Envelope bounds from Coulomb and oscillator tangents

(a) A particle in two dimensions has H = −∇² + V with V = r/2 − 2/(r + 2) − 1/(2√(r² + 4)) (ħ²/2m = 1). E(n, ℓ) is the level with n radial nodes and angular momentum ℓ. Enclose E(0, 0), E(0, 1) and E(0, 8).
(b) As in (a), with V = r − 2/(r + 2) − 1/(2√(r² + 4)).
(c) As in (a), with V = 2r − 2/(r + 2) − 1/(2√(r² + 4)).

Bounds are rounded outwards (lower ones down, upper ones up). Percentage gaps come from the rounded numbers as printed.

(a) Here V′ = 1/2 + 2/(r + 2)² + r/(2(r² + 4)^(3/2)), and
  (r²V′)′ = r + 6r²/(r² + 4)^(5/2) + 8r/(r + 2)³ ≥ 0
  (V′/r)′ = −1/(2r²) − 3r/(2(r² + 4)^(5/2)) − 2(3r + 2)/(r²(r + 2)³) ≤ 0
So V is convex in −1/r and concave in r². It lies above each tangent A − Z/r, with levels A − Z²/(2n + 2ℓ + 1)², and below each tangent B + ω²r², with levels B + ω(4n + 2ℓ + 2).

E(0, 0). The best Coulomb contact solves r³V′ = 1/2, near r = 0.860. At r = 4/5, Z = r²V′ = 592/1225 + 4√29/841 and A = V + rV′ = 71/245 − 125√29/3364, so E ≥ 71/245 − 125√29/3364 − (592/1225 + 4√29/841)² > −0.17. For the oscillator r³V′ = 2 near 1.41. At r = 3/2, ω² = V′/(2r) = 8713/36750 and B = V − rV′/2 = −27189/49000, so E ≤ −27189/49000 + 2√(8713/36750) < 0.42.

E(0, 1). The best Coulomb contact solves r³V′ = 9/2, near r = 1.88. At r = 2, Z = r²V′ = 5/2 + √2/8 and A = V + rV′ = 7/4 − √2/16, so E ≥ 7/4 − √2/16 − (5/6 + √2/24)² > 0.86. For the oscillator r³V′ = 8 near 2.31. At r = 5/2, ω² = V′/(2r) = 97/810 + 2√41/1681 and B = V − rV′/2 = 37/648 − 107√41/3362, so E ≤ 37/648 − 107√41/3362 + 4√(97/810 + 2√41/1681) < 1.29.

E(0, 8). The best Coulomb contact solves r³V′ = 289/2, near r = 6.45. At r = 13/2, Z = r²V′ = 51545/2312 + 2197√185/68450 and A = V + rV′ = 3725/578 − 16√185/34225, so E ≥ 3725/578 − 16√185/34225 − (51545/39304 + 2197√185/1163650)² > 4.65. For the oscillator r³V′ = 162 near 6.71. At r = 7, ω² = V′/(2r) = 85/2268 + √53/11236 and B = V − rV′/2 = 467/324 − 155√53/11236, so E ≤ 467/324 − 155√53/11236 + 18√(85/2268 + √53/11236) < 4.86.

The bounds, and their gap as a share of the state's kinetic energy, are
level | lower | upper | numerical (uncertified) | kinetic energy (uncertified) | gap
E(0, 0) | −0.17 | 0.42 | 0.267 | 0.460 | 128%
E(0, 1) | 0.86 | 1.29 | 1.157 | 0.715 | 60%
E(0, 8) | 4.65 | 4.86 | 4.793 | 1.78 | 12%

(b) Here V′ = 1 + 2/(r + 2)² + r/(2(r² + 4)^(3/2)), and
  (r²V′)′ = 2r + 6r²/(r² + 4)^(5/2) + 8r/(r + 2)³ ≥ 0
  (V′/r)′ = −1/r² − 3r/(2(r² + 4)^(5/2)) − 2(3r + 2)/(r²(r + 2)³) ≤ 0
So V is convex in −1/r and concave in r².

E(0, 0). The best Coulomb contact solves r³V′ = 1/2, near r = 0.726. At r = 2/3, Z = r²V′ = 41/72 + √10/200 and A = V + rV′ = 37/48 − 27√10/400, so E ≥ 37/48 − 27√10/400 − (41/72 + √10/200)² > 0.21. For the oscillator r³V′ = 2 near 1.17. At r = 4/3, ω² = V′/(2r) = 177/400 + 27√13/5408 and B = V − rV′/2 = −4/75 − 45√13/676, so E ≤ −4/75 − 45√13/676 + 2√(177/400 + 27√13/5408) < 1.07.

E(0, 1). The best Coulomb contact solves r³V′ = 9/2, near r = 1.55. At r = 3/2, Z = r²V′ = 66771/24500 and A = V + rV′ = 15591/6125, so E ≥ 15591/6125 − (22257/24500)² > 1.72. For the oscillator r³V′ = 8 near 1.89. At r = 2, ω² = V′/(2r) = 9/32 + √2/128 and B = V − rV′/2 = 3/8 − 5√2/32, so E ≤ 3/8 − 5√2/32 + 4√(9/32 + √2/128) < 2.32.

E(0, 8). The best Coulomb contact solves r³V′ = 289/2, near r = 5.16. At r = 21/4, Z = r²V′ = 384993/13456 + 9261√505/510050 and A = V + rV′ = 17533/1682 − 128√505/255025, so E ≥ 17533/1682 − 128√505/255025 − (384993/228752 + 9261√505/8670850)² > 7.49. For the oscillator r³V′ = 162 near 5.36. At r = 11/2, ω² = V′/(2r) = 233/2475 + 2√137/18769 and B = V − rV′/2 = 2147/900 − 395√137/37538, so E ≤ 2147/900 − 395√137/37538 + 18√(233/2475 + 2√137/18769) < 7.83.

The bounds, and their gap as a share of the state's kinetic energy, are
level | lower | upper | numerical (uncertified) | kinetic energy (uncertified) | gap
E(0, 0) | 0.21 | 1.07 | 0.855 | 0.666 | 129%
E(0, 1) | 1.72 | 2.32 | 2.152 | 1.06 | 57%
E(0, 8) | 7.49 | 7.83 | 7.730 | 2.79 | 12%

(c) Here V′ = 2 + 2/(r + 2)² + r/(2(r² + 4)^(3/2)), and
  (r²V′)′ = 4r + 6r²/(r² + 4)^(5/2) + 8r/(r + 2)³ ≥ 0
  (V′/r)′ = −2/r² − 3r/(2(r² + 4)^(5/2)) − 2(3r + 2)/(r²(r + 2)³) ≤ 0
So V is convex in −1/r and concave in r².

E(0, 0). The best Coulomb contact solves r³V′ = 1/2, near r = 0.599. At r = 2/3, Z = r²V′ = 73/72 + √10/200 and A = V + rV′ = 101/48 − 27√10/400, so E ≥ 101/48 − 27√10/400 − (73/72 + √10/200)² > 0.83. For the oscillator r³V′ = 2 near 0.958. At r = 1, ω² = V′/(2r) = 10/9 + √5/100 and B = V − rV′/2 = 2/9 − 11√5/100, so E ≤ 2/9 − 11√5/100 + 2√(10/9 + √5/100) < 2.11.

E(0, 1). The best Coulomb contact solves r³V′ = 9/2, near r = 1.26. At r = 4/3, Z = r²V′ = 872/225 + 4√13/169 and A = V + rV′ = 373/75 − 27√13/676, so E ≥ 373/75 − 27√13/676 − (872/675 + 4√13/507)² > 3.08. For the oscillator r³V′ = 8 near 1.54. At r = 3/2, ω² = V′/(2r) = 13544/18375 and B = V − rV′/2 = 3492/6125, so E ≤ 3492/6125 + 4√(13544/18375) < 4.01.

E(0, 8). The best Coulomb contact solves r³V′ = 289/2, near r = 4.11. At r = 4, Z = r²V′ = 296/9 + 4√5/25 and A = V + rV′ = 143/9 − √5/100, so E ≥ 143/9 − √5/100 − (296/153 + 4√5/425)² > 12.04. For the oscillator r³V′ = 162 near 4.28. At r = 13/3, ω² = V′/(2r) = 1110/4693 + 27√205/168100 and B = V − rV′/2 = 4234/1083 − 1737√205/168100, so E ≤ 4234/1083 − 1737√205/168100 + 18√(1110/4693 + 27√205/168100) < 12.56.

The bounds, and their gap as a share of the state's kinetic energy, are
level | lower | upper | numerical (uncertified) | kinetic energy (uncertified) | gap
E(0, 0) | 0.83 | 2.11 | 1.823 | 0.997 | 128%
E(0, 1) | 3.08 | 4.01 | 3.771 | 1.62 | 57%
E(0, 8) | 12.04 | 12.56 | 12.420 | 4.39 | 12%